An off-centre donor in a parabolic well and a perpendicular magnetic field

The confinement has ω_z = 1, and B = 1 lies along z. In effective atomic units and without spin, H = ½(p + A)² + ½(z − 1)² − 1/r, with A = (−½y, ½x, 0). Enclose E, the lowest level with L_z = m = 0, in the 3D continuum.

Bounds, including intermediate ones, are rounded outwards (lower ones down, upper ones up). Gaps and percentages come from the printed numbers.

In this sector H = H₀ − 1/r with H₀ = ½p² + 0.125ρ² + ½z² − z + 0.5, where ρ² = x² + y². Its transverse frequency is 0.5. Its spectrum in the sector starts at E₀ = 0.5 + 0.5·1 = 1.

Dropping the harmonic terms leaves the Coulomb level n = 1, so E ≥ −1/2. By the diamagnetic inequality, 0.355(p + A)² − 1/r ≥ −0.5/0.71. The rest of H is at least 0.4142, so E ≥ −0.2901. Giving 0.36p² to the attraction puts its level n = 1 at −0.5/0.72. Then H₀ − 0.36p² starts at 1·√0.28 ≥ 0.5291. Together, E ≥ −0.1654. From above, the trial function e^(−λr) with nℓ = 1s has ⟨H⟩ = 0.5λ² − λ + 0.5 + 0.75/λ², and λ = 1.5 gives E ≤ 0.4584.

To prove E ≥ ε, show that H − ε has no negative eigenvalue. For a share t of the kinetic energy, write H − ε = [t(p² + λ²)/2 − 1/r] + W. The bracket is diagonal in the Sturmians, which are Coulomb functions with the common exponent λ and ⟨1/r⟩ = 1. Its entries are tλn − 1, with n = radial nodes + ℓ + 1, so only the first few are negative. If W ≥ 0, then W ≥ WP(PWP)⁻¹PW for any projector P (Aronszajn), and with P on a few Sturmians that leaves a finite matrix. For one function φ, with w = ⟨s, Wφ⟩ on each Sturmian s, the determinant changes sign, so that one negative eigenvalue is lifted, if ⟨φ, Wφ⟩ + Σw²/(tλn − 1) < 0. Sturmians left out of a table have w = 0.

Take t = 0.42, λ = 1.8 and ε = 0.076. Then H₀ − 0.21p² starts at 1·√0.58 ≥ 0.76157. That is at least ε + tλ²/2 = 0.7564, so W ≥ 0. For the single Sturmian φ with nℓ = 1s,
  Wφ = [1.044/r − 1.196 + 0.125ρ² + ½z² − z]φ.
The table has each operator's element between s and φ at λ = 1. By scaling, w is their sum with the weights −1.196/1.8 ≈ −0.66444, 0.125/1.8³ ≈ 0.021433, 0.5/1.8³ ≈ 0.085734 and −1/1.8² ≈ −0.30864, plus 1.044 for s = φ.
s (nℓ) | overlap | ρ² | z² | z | w | tλn − 1 | w²/(tλn − 1)
1s | 1 | 2 | 1 | 0 | 0.50816 | −0.244 | −1.0583
2s | −√2/2 | −3√2 | −3√2/2 | 0 | 0.19703 | 0.512 | 0.075822
2p | 0 | 0 | 0 | √2 | −0.43648 | 0.512 | 0.37210
3s | 0 | 2√3 | √3 | 0 | 0.22274 | 1.268 | 0.039127
3p | 0 | 0 | 0 | −√2/2 | 0.21824 | 1.268 | 0.037562
3d | 0 | −√6 | √6 | 0 | 0.15750 | 1.268 | 0.019563
4s | 0 | −1 | −1/2 | 0 | −0.064300 | 2.024 | 0.00204
4d | 0 | 1 | −1 | 0 | −0.064301 | 2.024 | 0.00204
The last column and ⟨φ, Wφ⟩ = 0.50816 add up to −0.0019 < 0. That lifts the bracket's only negative entry, so E ≥ 0.076.

A mixture φ = Σ c·s does better, at t = 0.4, λ = 1.8 and ε = 0.115. Then H₀ − 0.2p² starts at 1·√0.6 ≥ 0.77459. That covers ε + tλ²/2 = 0.763. With ⟨X⟩ for ⟨s, Xφ⟩ at λ = 1.8,
  w = ⟨s, Wφ⟩ = 1.08·n·c − 1.235⟨1⟩ + 0.125⟨ρ²⟩ + 0.5⟨z²⟩ − ⟨z⟩.
s (nℓ) | c | ⟨1⟩ | ⟨ρ²⟩ | ⟨z²⟩ | ⟨z⟩ | w | tλn − 1 | w²/(tλn − 1)
1s | 20 | 11.897 | 7.7197 | 3.8598 | 1.3095 | 8.493 | −0.28 | −257.6
2s | −2 | −9.3986 | −15.991 | −7.9953 | −2.7778 | 4.069 | 0.44 | 37.63
2p | 3 | 3.333 | 3.086 | 4.630 | 9.826 | −4.762 | 0.44 | 51.54
3s | −1 | −0.3058 | 10.71 | 5.356 | 2.268 | −1.114 | 1.16 | 1.1
3p | 0 | −1.667 | −4.630 | −6.944 | −4.566 | 2.574 | 1.16 | 5.712
3d | 0 | 0 | −8.9452 | 8.9452 | 3.2075 | 0.1470 | 1.16 | 0.019
4s | 0 | 0.96225 | 1.4125 | 0.70625 | −0.65473 | −0.003961 | 1.88 | 8.3e-6
4p | 0 | 0 | 2.928 | 4.392 | −1.415 | 3.977 | 1.88 | 8.413
4d | 0 | 0 | 1.8844 | −1.8844 | −1.3095 | 0.6029 | 1.88 | 0.19
4f | 0 | 0 | −3.904 | 3.904 | 0 | 1.464 | 1.88 | 1.1
5s | 0 | 0 | −4.228 | −2.114 | 0 | −1.586 | 2.6 | 0.97
5p | 0 | 0 | −0.6901 | −1.035 | 0.8453 | −1.449 | 2.6 | 0.81
5d | 0 | 0 | 2.426 | −2.426 | 0 | −0.9098 | 2.6 | 0.32
5f | 0 | 0 | 1.3803 | −1.3803 | 0 | −0.5176 | 2.6 | 0.10
6s | 0 | 0 | 1.212 | 0.6062 | 0 | 0.4546 | 3.32 | 0.062
6d | 0 | 0 | −0.9073 | 0.9073 | 0 | 0.3402 | 3.32 | 0.035
Here Σ cw = 148.6 and the last column sums to −149.6. Their total is negative, so E ≥ 0.115.

Now P takes all Sturmians with n ≤ N. The upper bound is Rayleigh–Ritz's in the same shells, with its own λ, and both are checked in interval arithmetic.
N | functions | λ | t | lower | upper | gap/binding | seconds, given λ
1 | 1 | 1.9 | 0.39 | 0.077 | 0.46 | 0.44 | 0.01
2 | 3 | 1.6 | 0.475 | 0.116 | 0.169 | 0.061 | 0.01
3 | 6 | 2.4 | 0.2556 | 0.1264 | 0.141 | 0.017 | 0.01
5 | 15 | 2.4 | 0.2546 | 0.13002 | 0.1313 | 0.0015 | 0.02
7 | 28 | 2 | 0.3408 | 0.130211 | 0.130287 | 8.7e-5 | 0.02
10 | 55 | 2.5 | 0.2377 | 0.1302274 | 0.1302322 | 5.5e-6 | 0.04
14 | 105 | 4 | 0.1 | 0.130230961 | 0.130231003 | 4.8e-8 | 0.03
The binding energy obeys 0.869768997 ≤ E₀ − E ≤ 0.869769039, and relative gaps use its lower end. The earlier lower bounds fall short of the best upper one by 72% (free atom), 48% (diamagnetic inequality), 34% (shared kinetic energy), 6.2% (one-function projection) and 1.8% (mixture). For a host like ZnO (mass 0.27, permittivity 8) the energy unit is 115 meV, so this level lies about 100 meV below E₀ at 268 T.

Perturbation theory from −1/2 adds 1.25 at first order, and −129/64 (ℓ = 0), −2.25 (ℓ = 1) and −0.46875 (ℓ = 2) at second order. Its total, −3.98, is below the best lower bound by 473% of the binding energy.

Keeping only the lowest angular momenta, at N = 7 and the same λ, with t searched afresh:
max ℓ | its weight in ψ at N = 14 (uncertified) | lower | upper
0 | 0.8271 | 0.098 | 0.42
1 | 0.1699 | 0.1292 | 0.1394
2 | 0.0014 | 0.12931 | 0.1342
3 | 0.0014 | 0.130139 | 0.13099
4 | 1.7e-4 | 0.130178 | 0.130324

The best Ritz function's moments (uncertified), with the first trial's in brackets, are ⟨1/r⟩ ≈ 1.12 (1.50), ⟨ρ²⟩ ≈ 1.13 (0.889), ⟨z²⟩ ≈ 0.787 (0.444) and ⟨z⟩ ≈ 0.586 (0).

Other levels, bounded the same way:
sector | level | lower | upper | level − E ≥ | ≤
m = −1 | 1 | 0.47144 | 0.47145 | 0.34120 | 0.34122
m = −2 | 1 | 0.57984 | 0.57986 | 0.44960 | 0.44963
m = −3 | 1 | 0.63980 | 0.63983 | 0.50956 | 0.50960

The sector's lowest level of H + gz is concave in g, and its slope is the mean ⟨z⟩. So the chords between lower bounds at ±g and E ≤ 0.130231003 enclose that mean.
g | lower at g | lower at −g | mean ≥ | ≤
0.3 | 0.272285080 | −0.086011609 | 0.47 | 0.73
0.03 | 0.147446849 | 0.112278220 | 0.573 | 0.599
0.003 | 0.131985374 | 0.128469180 | 0.5847 | 0.5873